Delsarte–Yudin bounds for 29 particles on the sphere S² with the Riesz repulsion 1/√r

N = 29 classical particles lie on the unit sphere in ℝ³, and r is the chord between two. The energy E sums 1/√r over all 406 pairs, and E₀ is its minimum.

Bounds are rounded outwards (lower ones down, upper ones up). Gaps come from the printed bounds, and shares of the gap are rounded so that they add up.

With t = x·y = 1 − r²/2, a pair has f(t) = 1/(2 − 2t)^(1/4). The zonal polynomials of S² are P₁ = t, P₂ = (3t² − 1)/2, P₃ = (5t³ − 3t)/2, P₄ = (35t⁴ − 30t² + 3)/8, P₅ = (63t⁵ − 70t³ + 15t)/8, P₆ = (231t⁶ − 315t⁴ + 105t² − 5)/16, P₇ = (429t⁷ − 693t⁵ + 315t³ − 35t)/16, … By the addition theorem, each structure factor S_k = 1 + (2/29) Σ_pairs P_k(t) is a sum of squares. For h = Σ c_k P_k,
E = 420.5 c₀ − 14.5 h(1) + Σ_pairs (f − h) + 14.5 Σ_(k≥1) c_k S_k,
so E₀ ≥ 420.5 c₀ − 14.5 h(1) if h ≤ f and c₁, c₂, … ≥ 0.

Where should h touch f? The uniform moments are ⟨t^j⟩ = 0, 1/3, 0, 1/5, 0, 1/7, 0, 1/9, 0, … If S₁ to S_m vanished, a particle's 28 partners would have Σ t^j = 29⟨t^j⟩ − 1 = −1, 26/3, −1, 24/5, −1, 22/7, −1, 20/9, −1, … up to j = m. Rule m, the Gauss or Radau quadrature for these sums, puts w partners at each root t of a polynomial. As f's derivatives are nonnegative, its Hermite interpolant there is an h ≤ f. Each has c_k ≥ 0, and proves E₀ ≥ 14.5 Σ w f. The last column is the rule's own 1 + Σ w P_(m+1)(t), which no real configuration can make negative. All entries are calculated from the unrounded t and w.
m | polynomial | t (w) | f(t) | lower bound | S_(m+1)
1 | 28t + 1 | −1/28 (28) | 0.8336 | 338.4 | −13
2 | (t + 1)(81t − 23) | −1 (6.97), 0.284 (21.03) | 0.7071, 0.9141 | 350.2 | −14
3 | 75t² + 6t − 23 | −0.595 (13.89), 0.515 (14.11) | 0.7482, 1.008 | 356.87 | −9.0
4 | (t + 1)(115t² − 34t − 23) | −1 (3.07), −0.323 (14.18), 0.619 (10.75) | 0.7071, 0.7840, 1.070 | 359.49 | −9.0
5 | 100t³ + 15t² − 54t − 3 | −0.787 (7.6), −0.055 (12.23), 0.692 (8.17) | 0.7273, 0.8297, 1.129 | 361.04 | −6.2
6 | (t + 1)(595t³ − 135t² − 255t + 27) | −1 (1.68), −0.605 (8.88), 0.103 (10.63), 0.729 (6.81) | 0.7071, 0.7471, 0.8640, 1.166 | 361.680 | −5.4
7 | 455t⁴ + 140t³ − 330t² − 60t + 27 | −0.876 (4.52), −0.406 (8.58), 0.222 (8.97), 0.751 (5.92) | 0.7185, 0.7723, 0.8955, 1.191 | 361.974 | −2.6
8 | (t + 1)(567t⁴ + 28t³ − 378t² − 12t + 27) | −1 (0.93), −0.773 (5.33), −0.303 (7.97), 0.269 (8.14), 0.758 (5.64) | 0.7071, 0.7287, 0.7871, 0.9093, 1.199 | 362.0406 | 0.99
At m = 9, 252t⁵ + 315t⁴ − 140t³ − 210t² + 15 has a root outside (−1, 1). Rule 8 has S₁₀ = 9.1, S₁₁ = −1.0, S₁₂ = −1.6, S₁₃ = 0.28, S₁₄ = 0.75.

For an explicit h of degree 6, round the nodes to −1, −0.6, −0.6, 0.1, 0.1, 0.7, 0.7 (doubled where h is tangent). Calculated unrounded and shown to 5 decimals, f's divided differences are
order 0: 0.70711, 0.74767, 0.74767, 0.86334, 0.86334, 1.13622, 1.13622
order 1: 0.10142, 0.11682, 0.16524, 0.23982, 0.4548, 0.94685
order 2: 0.03851, 0.06916, 0.10654, 0.3583, 0.82008
order 3: 0.02786, 0.0534, 0.19366, 0.76963
order 4: 0.02322, 0.10789, 0.44306
order 5: 0.04981, 0.25782
order 6: 0.12236
h = 0.70711 + 0.10142(t + 1) + 0.03851(t + 1)(t + 0.6) + 0.02786(t + 1)(t + 0.6)² + 0.02322(t + 1)(t + 0.6)²(t − 0.1) + 0.04981(t + 1)(t + 0.6)²(t − 0.1)² + 0.12236(t + 1)(t + 0.6)²(t − 0.1)²(t − 0.7)
= 0.8407 + 0.2137t + 0.12151t² + 0.04468t³ + 0.0898t⁴ + 0.20887t⁵ + 0.12236t⁶
= 0.91664 + 0.33003 P₁ + 0.19059 P₂ + 0.11071 P₃ + 0.05866 P₄ + 0.02652 P₅ + 0.00848 P₆.
Here f − h = (t + 1)(t + 0.6)²(t − 0.1)²(t − 0.7)² f⁽⁷⁾(ξ)/5040 ≥ 0, h(1) = 1.64163 and E₀ ≥ 361.64.

Rule 8 violates S₁₁ ≥ 0. Linear programs go further, with h ≤ f proved in interval arithmetic.
degree | k > 8 held at S_k ≈ 0 | nearest shells t (w) with w ≥ 0.01, uncertified | lower bound | next S_k ≤ −0.002 (k ≤ 26) | seconds
11 | 11 | −0.297 (7.9), 0.27 (8.1), 0.758 (5.63) | 362.0419 | S₁₂ = −2.6 | 0.05
12 | 11, 12 | −0.234 (5.91), 0.279 (7.85), 0.759 (5.6) | 362.0469 | S₁₃ = −2.3 | 0.05
13 | 11, 12, 13 | −0.075 (2.84), 0.292 (7.33), 0.759 (5.56) | 362.0519 | S₁₄ = −2.3 | 0.05
14 | 11, 12, 13, 14 | 0.073 (2.91), 0.314 (6.22), 0.76 (5.52) | 362.0561 | S₁₅ = −1.7 | 0.07
26 | 11, 12, 13, 14, 15, 22, 23, 24, 25 | 0.168 (3.59), 0.342 (4.56), 0.761 (5.49) | 362.0587 | – | 0.09

The best of 1000 numerical descents has, numerically, the point group D3, 6 kinds of site (6 + 6 + 6 + 6 + 3 + 2) and the Delaunay coordinations 5 (×12), 6 (×17), with t from −1 to 0.806. Its verified energy gives 362.0587 ≤ E₀ ≤ 362.1273. Random positions average 382.78, so the correlation energy (the amount that the upper bound saves) is 20.65. Relative to the correlation energy, the gap is 115% at degree 1, 58% at 2, 25% at 3, 13% at 4, 5.3% at 5, 2.2% at 6, 0.74% at 7, 0.42% at 8, 0.41% at 11, 0.39% at 12, 0.37% at 13, 0.34% at 14 and 0.33% at 26.

Of the remaining gap of 0.0686, Σ (f − h) supplies 47.5% (all shares are uncertified, and from unrounded values). Here the trial's pairs are assigned to the relaxed optimum's nearest shell in t, for the first 7 of 10:
r | partners, relaxed | partners, trial | share of gap
0.692 | 5.49 | 5.59 | 43.0%
1.147 | 4.56 | 4.76 | 3.3%
1.290 | 3.59 | 2.28 | under 0.1%
1.344 | 0.60 | 2.07 | 0.1%
1.607 | 6.29 | 5.59 | 0.5%
1.746 | 1.94 | 1.86 | 0.1%
1.828 | 0.55 | 1.86 | under 0.1%
The S_k supply 52.5%, with 13.1% from those that the next table leaves out. Forbidding P_k at degree 26 adds the last column to the relative gap. A 0 means zero within the solvers' tolerance.
k | c_k | relaxed S_k | trial S_k | share of gap | loss
1 | 0.343 | 0 | 0 | 0% | 304%
2 | 0.209 | 0 | 0.00019 | 0.8% | 100%
5 | 0.0445 | 0 | 0.0094 | 8.9% | 9.9%
6 | 0.0218 | 0 | 0.029 | 13.2% | 3.9%
7 | 0.00857 | 0 | 0.0086 | 1.5% | 1.5%
8 | 0.00214 | 0 | 0.11 | 5.1% | 0.23%
9 | 0 | 2.1 | 3.1 | 0% | 0
10 | 0 | 6.4 | 4.0 | 0% | 0
11 | 0.000541 | 0 | 0.87 | 9.9% | 0.031%

No slack term can exceed the gap, so a ground state has every r ≥ 0.41 (by interval bounds on the last f − h; the trial's least is 0.624) and S₁ ≤ 0.0686/(14.5c₁) ≤ 0.014, or |Σx| ≤ 0.64.